The three lowest ¹D levels of He, with the repulsion screened at κ = 0.06

Two electrons move in continuous space around a fixed nucleus of charge 2. In atomic units,
H = p₁²/2 + p₂²/2 − 2/r₁ − 2/r₂ + exp(−0.06r₁₂)/r₁₂.
The ¹D sector has L = 2, even parity and symmetry in the positions of 1 and 2. Its continuum starts at E∞ = −2, the 1s energy of He⁺. Enclose its lowest levels E₁ ≤ E₂ ≤ E₃, relative to the binding energies Bₖ = E∞ − Eₖ, taking the bound on E₄ from a homotopy.

Bounds and the final ranges are rounded outwards (lower ends down, upper ends up), but Ritz values along the path to the nearest. Gaps, shortfalls and margins come from the printed numbers, unless stated otherwise.

The start. Dropping exp(−0.06r₁₂)/r₁₂ leaves the hydrogenic H(0), whose lowest ¹D levels are at least −2.22223 (1s3d), −2.12500 (1s4d), −2.08000 (1s5d), −2.05556 (1s6d), −2.04082 (1s7d), −2.03125 (1s8d), −2.02470 (1s9d), −2.02000 (1s10d), −2.01653 (1s11d), −2.01389 (1s12d) and −2.01184 (1s13d).

The homotopy. H(t) = H(0) + t × exp(−0.06r₁₂)/r₁₂ increases with t, so a lower bound on a level holds for all later t. Each step picks a t at which level j is still under the known bound ρ on level j + 1, and bounds level j by Temple's inequality, Eⱼ ≥ ⟨H⟩ − σ²/(ρ − ⟨H⟩), for a function of 179 terms with variance σ². It starts from H(0)'s level 7, and rounds each bound down:
t | known | ⟨H(t)⟩ | σ² | new
0.785 | E₇ ≥ −2.0247 | −2.024998 | 8.92e-8 | E₆ ≥ −2.0253
1 | E₆ ≥ −2.0253 | −2.029420 | 6.62e-8 | E₅ ≥ −2.02944
1 | E₅ ≥ −2.02944 | −2.036729 | 6.12e-6 | E₄ ≥ −2.03757
So the index falls from 7 to 4, and that level's Ritz value at t = 1 is −2.03756.

The lowest Ritz values along the path, in the homotopy's space of 179 terms:
t | E₁ | E₂ | E₃ | E₄ | E₅
0 | −2.22222 | −2.12500 | −2.08000 | −2.05556 | −2.04082
0.25 | −2.18276 | −2.10652 | −2.07031 | −2.05003 | −2.03743
0.5 | −2.14966 | −2.09106 | −2.06212 | −2.04526 | −2.03444
0.75 | −2.12257 | −2.07832 | −2.05522 | −2.04114 | −2.03178
1 | −2.10107 | −2.06796 | −2.04942 | −2.03756 | −2.02942

Temple and Lehmann. Take the bound on E₄ as ρ = −2.03757. No level lies between E₃ and ρ, so (H − E₃)(H + 2.03757) ≥ 0. Any ψ with ⟨H⟩ < −2.03757 and variance σ² then gives E₃ ≥ ⟨H⟩ − σ²/(−2.03757 − ⟨H⟩). Temple's bound uses the third Rayleigh–Ritz function, and Lehmann's the function that maximizes the right-hand side, among
ψ = [w₂²P(Ω) + w₁w₂P(Ω − 2) + w₁²P(Ω − 4)] exp(−2r₁ − 0.26r₂) + [w₂²P(Ω − 2) + w₁w₂P(Ω − 3)] exp(−2r₁ − 2r₂) + (1 ↔ 2),
where wⱼ = xⱼ + iyⱼ, and each P(n) is any polynomial of degree n in r₁, r₂, r₁₂ (absent for n < 0). The table gives the Ritz upper bound, that function's variance, the two lower bounds, and the gap from Lehmann to Ritz.
Ω | terms | Ritz | σ² | Temple | Lehmann | gap/B₃ | seconds
1 | 4 | −0.080 | 1.35 | – | – | – | 0.05
2 | 12 | −2.0485 | 3.30e-4 | −2.079 | −2.063 | 0.29 | 0.1
3 | 29 | −2.0491 | 9.60e-5 | −2.0575 | −2.0510 | 0.038 | 0.3
4 | 59 | −2.04941 | 1.61e-5 | −2.0508 | −2.04965 | 0.0049 | 0.6
5 | 107 | −2.049423 | 4.32e-6 | −2.04979 | −2.049464 | 8.3e-4 | 1
6 | 177 | −2.0494246 | 6.48e-7 | −2.049480 | −2.0494330 | 1.7e-4 | 2
Up to Ω = 1 the Ritz value exceeds −2.03757, so no lower bound is given. Interval arithmetic certifies −2.0494330 ≤ E₃ ≤ −2.0494246, and the upper bound gives the scale B₃ ≈ 0.04942.

A certificate of 10 terms:
ψ = (1 + 0.012r₁₂ − 0.019r₂² + 0.0000014r₁r₁₂ − 0.00077r₁₂² + 0.00081r₂³ + 0.000014r₁₂³) w₂² exp(−2r₁ − 0.26r₂) + (−0.91r₂ − 0.45r₁ + 1.5r₁₂) w₂² exp(−2r₁ − 2r₂) + (1 ↔ 2)
has ⟨H⟩ ≈ −2.04869 and σ² ≈ 2.74e-5. Subtracting 2.74e-5/0.01112 gives E₃ ≥ −2.0512, which is 0.036 B₃ short of the upper bound. Refitting without each term in turn, with unrounded coefficients, multiplies the shortfall by 6.3, 1.3, 8.8, 1.0, 1.3, 10, 1.2, 1.1, 1.0, 1.4.

What mattered for E₃. With the space at Ω = 5 restricted in one way at a time, the unrounded bounds lie this far from the unrounded Ritz value at Ω = 6, in units of B₃:
restriction | terms | Ritz above | Lehmann below
full space | 107 | 2.5e-5 | 7.8e-4
without exp(−2r₁ − 2r₂) | 80 | 2.0e-4 | 0.0015
no r₁₂ in P | 48 | 3.9e-4 | 0.0016
even powers of r₁₂ in P | 68 | 1.1e-4 | 0.0012
P linear in r₁₂ | 78 | 2.9e-5 | 9.3e-4
P quadratic in r₁₂ | 95 | 2.5e-5 | 7.9e-4
only the factor w₂² | 76 | 5.6e-5 | 0.0010

Level 2. The lower bound on E₃, rounded down, now serves as ρ = −2.0495, with
ψ = [w₂²P(Ω) + w₁w₂P(Ω − 2) + w₁²P(Ω − 4)] exp(−2r₁ − 0.42r₂) + [w₂²P(Ω − 2) + w₁w₂P(Ω − 3)] exp(−2r₁ − 2r₂) + (1 ↔ 2).
Ω | terms | Ritz | σ² | Temple | Lehmann | gap/B₂ | seconds
1 | 4 | −2.044 | 0.00421 | – | – | – | 0.03
2 | 12 | −2.0655 | 6.12e-4 | −2.104 | −2.082 | 0.24 | 0.08
3 | 29 | −2.0677 | 1.005e-4 | −2.0733 | −2.0693 | 0.024 | 0.2
4 | 59 | −2.067958 | 6.93e-6 | −2.06834 | −2.06809 | 0.0019 | 0.4
5 | 107 | −2.067964 | 4.16e-7 | −2.067987 | −2.067975 | 1.6e-4 | 1
6 | 177 | −2.06796415 | 2.53e-8 | −2.0679656 | −2.06796484 | 1.0e-5 | 3
Up to Ω = 1 the Ritz value exceeds −2.0495, so no lower bound is given. So −2.06796484 ≤ E₂ ≤ −2.06796415, and the upper bound gives the scale B₂ ≈ 0.06796.

A certificate of 9 terms:
ψ = (1 + 0.023r₂² − 0.032r₁r₂ + 0.032r₁r₁₂ − 0.0031r₂³ + 0.0015r₁r₂² − 0.0015r₁r₁₂²) w₂² exp(−2r₁ − 0.42r₂) + (−1.3r₂ + 0.94r₁₂) w₂² exp(−2r₁ − 2r₂) + (1 ↔ 2)
has ⟨H⟩ ≈ −2.06767 and σ² ≈ 5.96e-5. Subtracting 5.96e-5/0.01817 gives E₂ ≥ −2.0710, which is 0.045 B₂ short of the upper bound. Refitted without each term in turn, the shortfall grows by factors of 3.8, 3.1, 1.9, 1.9, 11, 1.6, 1.6, 1.3, 1.4.

Where the slack in E₂ is. By quadrature, each range of the larger distance holds these shares of the Ritz function's probability and variance:
max(r₁, r₂) | probability at Ω = 5 | σ² at Ω = 2 | σ² at Ω = 5
below 0.2 | < 0.1% | < 0.1% | 0.1%
0.2 to 2 | 0.1% | 52.2% | 57.5%
2 to 20 | 63.7% | 44.0% | 34.7%
20 to 40 | 36.2% | 3.8% | 7.5%
above 40 | < 0.1% | < 0.1% | 0.2%

Level 1. The lower bound on E₂, rounded down, now serves as ρ = −2.068, with
ψ = [w₂²P(Ω) + w₁w₂P(Ω − 2) + w₁²P(Ω − 4)] exp(−2r₁ − 0.56r₂) + [w₂²P(Ω − 2) + w₁w₂P(Ω − 3)] exp(−2r₁ − 2r₂) + (1 ↔ 2).
Ω | terms | Ritz | σ² | Temple | Lehmann | gap/B₁ | seconds
0 | 1 | −2.0798 | 0.00458 | −2.47 | −2.47 | 3.9 | 0.02
1 | 4 | −2.0983 | 5.92e-4 | −2.118 | −2.112 | 0.14 | 0.04
2 | 12 | −2.10078 | 1.68e-4 | −2.1060 | −2.1028 | 0.020 | 0.1
3 | 29 | −2.101049 | 2.20e-5 | −2.10172 | −2.10136 | 0.0031 | 0.3
4 | 59 | −2.101065 | 1.70e-6 | −2.101117 | −2.101089 | 2.4e-4 | 0.7
5 | 107 | −2.1010658 | 1.03e-7 | −2.1010690 | −2.1010675 | 1.7e-5 | 1
6 | 177 | −2.10106585 | 8.70e-9 | −2.10106612 | −2.10106598 | 1.3e-6 | 2
So −2.10106598 ≤ E₁ ≤ −2.10106585, and the upper bound gives the scale B₁ ≈ 0.1011.

A certificate of 8 terms:
ψ = (1 + 0.37r₂ + 0.035r₁₂ − 0.089r₁r₂ + 0.089r₁r₁₂ + 0.0058r₂³ + 0.0083r₁r₂r₁₂ − 0.0082r₁r₁₂²) w₂² exp(−2r₁ − 0.56r₂) + (1 ↔ 2)
has ⟨H⟩ ≈ −2.10096 and σ² ≈ 4.69e-5. Subtracting 4.69e-5/0.03296 gives E₁ ≥ −2.1024, which is 0.013 B₁ short of the upper bound. Refitted without each term in turn, the shortfall grows by factors of 3.5, 3.3, 1.7, 2.0, 2.0, 5.4, 1.4, 1.4.

Uncertified moments of three trial functions for E₁, where a cusp is the mean logarithmic slope of ψ at contact:
function | Ritz, Ω = 2 | Lehmann, Ω = 2 | Ritz, Ω = 6
⟨r₁⟩ = ⟨r₂⟩ | 4.968 | 4.810 | 5.129
⟨r₁₂⟩ | 9.222 | 8.906 | 9.543
⟨1/r₁₂⟩ | 0.1241 | 0.1279 | 0.1215
cusp in r₁ (Kato's value: −2) | −1.999 | −2.000 | −2.000

What the starting level buys:
start at t = 0 | steps in t | E₄ ≥ | margin over E₃'s upper bound, in B₃
E₄ ≥ −2.05556 | none | −2.05556 | too low
E₅ ≥ −2.04082 | 0.745 | −2.04169 | 0.16
E₆ ≥ −2.03125 | 0.77, 1 | −2.03758 | 0.24
E₇ ≥ −2.0247 | 0.785, 1, 1 | −2.03757 | 0.24
E₈ ≥ −2.02 | 0.805, 1, 1, 1 | −2.03757 | 0.24
E₉ ≥ −2.01653 | 0.8, 1, 1, 1, 1 | −2.03757 | 0.24
E₁₀ ≥ −2.01389 | 0.81, 1, 1, 1, 1, 1 | −2.03757 | 0.24
E₁₁ ≥ −2.01184 | 0.795, 1, 1, 1, 1, 1, 1 | −2.03757 | 0.24

What follows. One unit of energy is about 27.211 eV, and the approximate values come from the lower ends. The last 2 columns show how far each lower bound falls short of the best upper one, divided by that level's scale.
k | Bₖ | ≈ Bₖ in eV | H(0) | Lehmann
1 | 0.10106585 to 0.10106598 | 2.75 | 1.2 | 1.3e-6
2 | 0.06796415 to 0.06796484 | 1.85 | 0.84 | 1.0e-5
3 | 0.0494246 to 0.0494330 | 1.34 | 0.62 | 1.7e-4
The fourth ¹D level is bound by at most 0.038.